Ground state of a quantum tree with four Dirichlet ends

The wires are AB, AC, AD, BE, CF, DG, FH, BO, CO, DO, FO of length 1. On each, the Hamiltonian is −d²/dx². At an end marked O, ψ = 0. At the vertices A to H, ψ is continuous and its outgoing slopes add up to zero. Bound the lowest level λ₁.

Bounds are rounded outwards (lower ones down, upper ones up), and the tabulated energies are rounded up. Gaps come from the printed bounds.

The total length is 11, and cutting BE, DG or FH would isolate a part from O, so rearrangement onto an interval with one free end gives λ₁ ≥ π²/484 ≥ 0.0203.

The torsion function w solves −w″ = 1. Its vertex values, named after the vertices, obey Σ(own − neighbour's)/ℓ = Σℓ/2, summed over a vertex's wires, of lengths ℓ:

6A − 2B − 2C − 2D = 3
−2A + 6B − 2E = 3
−2A + 6C − 2F = 3
−2A + 6D − 2G = 3
−2B + 2E = 1
−2C + 6F − 2H = 3
−2D + 2G = 1
−2F + 2H = 1

So (A, B, C, D, E, F, G, H) = (90, 77, 68, 77, 93, 66, 93, 82)/32.

wire | ℓ | w, with x from the first end | maximum | ∫w | ∫w²
AB | 1 | 45/16 + 3x/32 − x²/2 | 2.817 at x = 3/32 | 2.6927 | 7.2658
AC | 1 | 45/16 − 3x/16 − x²/2 | 45/16 at A | 2.5521 | 6.5539
AD | 1 | 45/16 + 3x/32 − x²/2 | 2.817 at x = 3/32 | 2.6927 | 7.2658
BE | 1 | 77/32 + x − x²/2 | 93/32 at E | 2.7396 | 7.5275
CF | 1 | 17/8 + 7x/16 − x²/2 | 2.221 at x = 7/16 | 2.1771 | 4.7414
DG | 1 | 77/32 + x − x²/2 | 93/32 at G | 2.7396 | 7.5275
FH | 1 | 33/16 + x − x²/2 | 41/16 at H | 115/48 | 5.7622
BO | 1 | 77/32 − 61x/32 − x²/2 | 77/32 at B | 1.2865 | 2.1389
CO | 1 | 17/8 − 13x/8 − x²/2 | 17/8 at C | 55/48 | 1.6906
DO | 1 | 77/32 − 61x/32 − x²/2 | 77/32 at D | 1.2865 | 2.1389
FO | 1 | 33/16 − 25x/16 − x²/2 | 33/16 at F | 1.1146 | 1.5982

For a positive function, the least value of −w″/w is a lower bound (Barta), so λ₁ ≥ 1/max w ≥ 0.3440. As a trial state, w gives λ₁ ≤ ∫w/∫w² ≈ 22.823/54.211, at most 0.4211.

Grounding one more vertex (ψ = 0 there) gives a lowest level of at most λ₂. The new torsion function peaks at 2 for A, 7/3 for B, 19/8 for C, 7/3 for D, 2.632 for E, 27/10 for F, 2.632 for G and 73/26 for H. With A grounded it has B = 1, C = 1, D = 1, E = 3/2, F = 3/2, G = 3/2, H = 2 and peaks at H, so Barta gives λ₂ ≥ 0.500.

The energy of w is 22.823/54.211 ≈ 0.4210, and its variance is 11/54.211 − 0.4210² ≈ 0.02567. Temple's bound is 0.4210 − 0.02567/(0.5 − 0.4210), so λ₁ ≥ 0.0960, no better than Barta's 0.3440. Each further step solves −v″ = w and replaces w by v. The table gives its energy and variance, and Temple's bound both with λ₂ ≥ 0.5 and with λ₂ ≥ 0.737, which an exact count of levels proves.

step | upper | variance | lower, with 0.5 | with 0.737 | smaller gap/upper | time so far
1 | 0.42101 | 0.02567 | 0.0960 | 0.3397 | 19% | <1 ms
2 | 0.41643 | 0.00040 | 0.4116 | 0.4151 | 0.32% | 2 ms
3 | 0.415691 | 0.000108 | 0.41440 | 0.41535 | 0.082% | 4 ms
4 | 0.415462 | 3.4×10⁻⁵ | 0.41505 | 0.41535 | 0.027% | 5 ms